One qubit and two modes with anisotropic and rotating-wave coupling

With Pauli matrices X, Y, Z and untruncated oscillators a and b, in units of a's quantum,
H = a†a + 2b†b + [(0.6X − 0.3iY)a† + h.c.] + [(X − iY)b† + h.c.].
Bound the ground energy E from below, by sums of squares and by constraints on the ground state's moments.

Bounds are rounded outwards (lower ones down, upper ones up). Gaps and percentages come from the printed numbers, unless stated otherwise.

H is real and commutes with Z(−1)^(a†a + b†b). A Ritz state with up to 8 quanta gives E ≤ −1.49515124, which is S ≈ 1.50 below the uncoupled level at 0. Dropping the squares A†A with A = 0.6X − 0.3iY + a and 2A†A with A = 0.5X − 0.5iY + b leaves −1.45 − 1.36Z, so E ≥ −2.8100, a gap of 0.88 S.

Any other squares A†A may be dropped too, if what remains acts on the qubit alone. Letting A combine a, a†, b, b† and qubit operators of the same symmetry gives −1.8960, closing 70% of that gap. Further terms in A, the best pair first:
Zb and Zb†: −1.5673, 95% closed (in their place, the pair with Za would reach about −1.6877).
Za and Za†: −1.5009, 99.6% closed.

Rounded, such a certificate is H = R + Σ Qᵢⱼvᵢ†vⱼ, with Q positive semidefinite and given by its lower triangle:
v = (X, iY, a, a†, b, b†, Za, Za†, Zb, Zb†),
Q = [0.6; 0.17, 0.6; 0.16, −0.03, 0.44; 0.14, 0.12, 0, 0.06; 0.29, −0.29, −0.07, −0.01, 0.87; 0.21, 0.21, 0.01, 0.07, 0, 0.13; −0.03, 0.16, −0.05, 0, −0.07, 0.03, 0.44; 0.12, 0.14, 0, 0.05, −0.03, 0.07, 0, 0.06; −0.29, 0.29, −0.07, −0.03, −0.12, 0, −0.07, −0.01, 0.87; 0.21, 0.21, 0.03, 0.07, 0, 0.12, 0.01, 0.07, 0, 0.13].
Expanding reproduces H's terms with oscillators, for example:
Xa: 0.16 + 0.14 + 0.16 + 0.14 = 0.6
iYa: 0.03 + 0.12 + 0.03 + 0.12 = 0.3
Xb: 0.29 + 0.21 + 0.29 + 0.21 = 1
iYb: 0.29 + 0.21 + 0.29 + 0.21 = 1
a†a: 0.44 + 0.06 + 0.44 + 0.06 = 1
b†b: 0.87 + 0.13 + 0.87 + 0.13 = 2
ab: 0.01 − 0.01 + 0.01 − 0.01 = 0
b†a: −0.07 + 0.07 − 0.07 + 0.07 = 0
Za†a: −2·0.05 + 2·0.05 = 0
Zab: 0.03 − 0.03 − 0.03 + 0.03 = 0
What remains is R = −1.58, so E ≥ −1.58. This short version closes 94% of the first gap.

Allowing every A that is linear in the oscillators is the same as minimizing ⟨H⟩ over moments of degree 2 with all ⟨A†A⟩ ≥ 0, and gives −1.5009. An eigenstate also has ⟨[H, O]⟩ = 0, which that optimum violates. Of the most violated cases, these four gain most, with shares from unrounded bounds:
[H, Xa] = −0.6 − 0.3Z − Xa + 0.6(Za² − Za†a) + 2(Zab − Zb†a) has the mean 0.077. Imposed alone, it closes 27% of what is left.
[H, iYa] = −0.3 − 0.6Z − iYa − 1.2(Za² + Za†a) − 2(Zab + Zb†a) has the mean −0.088. Imposed alone, it closes 18% of what is left.
[H, Xb] = −1 − Z − 2Xb + 0.6(Zab − Za†b) + 2(Zb² − Zb†b) has the mean 0.056. Imposed alone, it closes 6.8% of what is left.
[H, iYb] = −1 − Z − 2iYb − 1.2(Zab + Za†b) − 2(Zb² + Zb†b) has the mean −0.048. Imposed alone, it closes 4.2% of what is left.
A ground state has ⟨O†[H, O]⟩ ≥ 0 as well, since O cannot lower its energy. The cases that limit the fourth moments are
O = a²: ⟨1.2Xa†²a − 0.6iYa†²a + 2a†²a²⟩ ≤ 0.
O = ab: ⟨Xa†b†a − iYa†b†a + 0.6Xa†b†b − 0.3iYa†b†b + 3a†b†ab⟩ ≤ 0.
O = b²: ⟨2Xb†²b − 2iYb†²b + 4b†²b²⟩ ≤ 0.

In the table O runs over the products whose commutator fits the degree, and ⟨Oᵢ†[H, Oⱼ]⟩ is a positive matrix.
constraints | moments | lower bound | gap/S | time
degree 2: squares | 17 | −1.5009 | 0.0038 | 8 ms
and [H, O] | 17 | −1.4982 | 0.0020 | 8 ms
and O†[H, O] | 17 | −1.4982 | 0.0020 | 20 ms
degree 4: squares alone | 75 | −1.5009 | 0.0038 | 40 ms
and O†[H, O] for O = a², ab, b² | 75 | −1.495182 | 2.1e-5 | 30 ms
and [H, O] | 75 | −1.495167 | 1.1e-5 | 30 ms
and O†[H, O] | 75 | −1.49515126 | 1.3e-8 | 60 ms
Squares of degree 4 alone gain nothing, as their quartic terms cannot cancel. The solver's residuals are bounded with the ground state's ‖aᵏψ‖ ≤ 0.9ᵏ and ‖bᵏψ‖ ≤ 1, which follow from taking those powers for O. Maximizing ⟨H⟩ under the last row's constraints gives E ≤ −1.495098 with no trial state.

With ⟨H⟩ held below the Ritz bound, the sixth row encloses these moments of the equal mixture of ground states:
moment | first row's optimum (uncertified) | proved
⟨Xa⟩ | −0.346 | [−0.3188, −0.3186]
⟨iYa⟩ | −0.187 | [−0.1980, −0.1979]
⟨Xb⟩ | −0.429 | [−0.4157, −0.4156]
⟨iYb⟩ | −0.360 | [−0.3697, −0.3696]
⟨a²⟩ | 0.151 | [0.1318, 0.1319]
⟨a†a⟩ | 0.130 | [0.1145, 0.1147]
⟨b†b⟩ | 0.237 | [0.2310, 0.2311]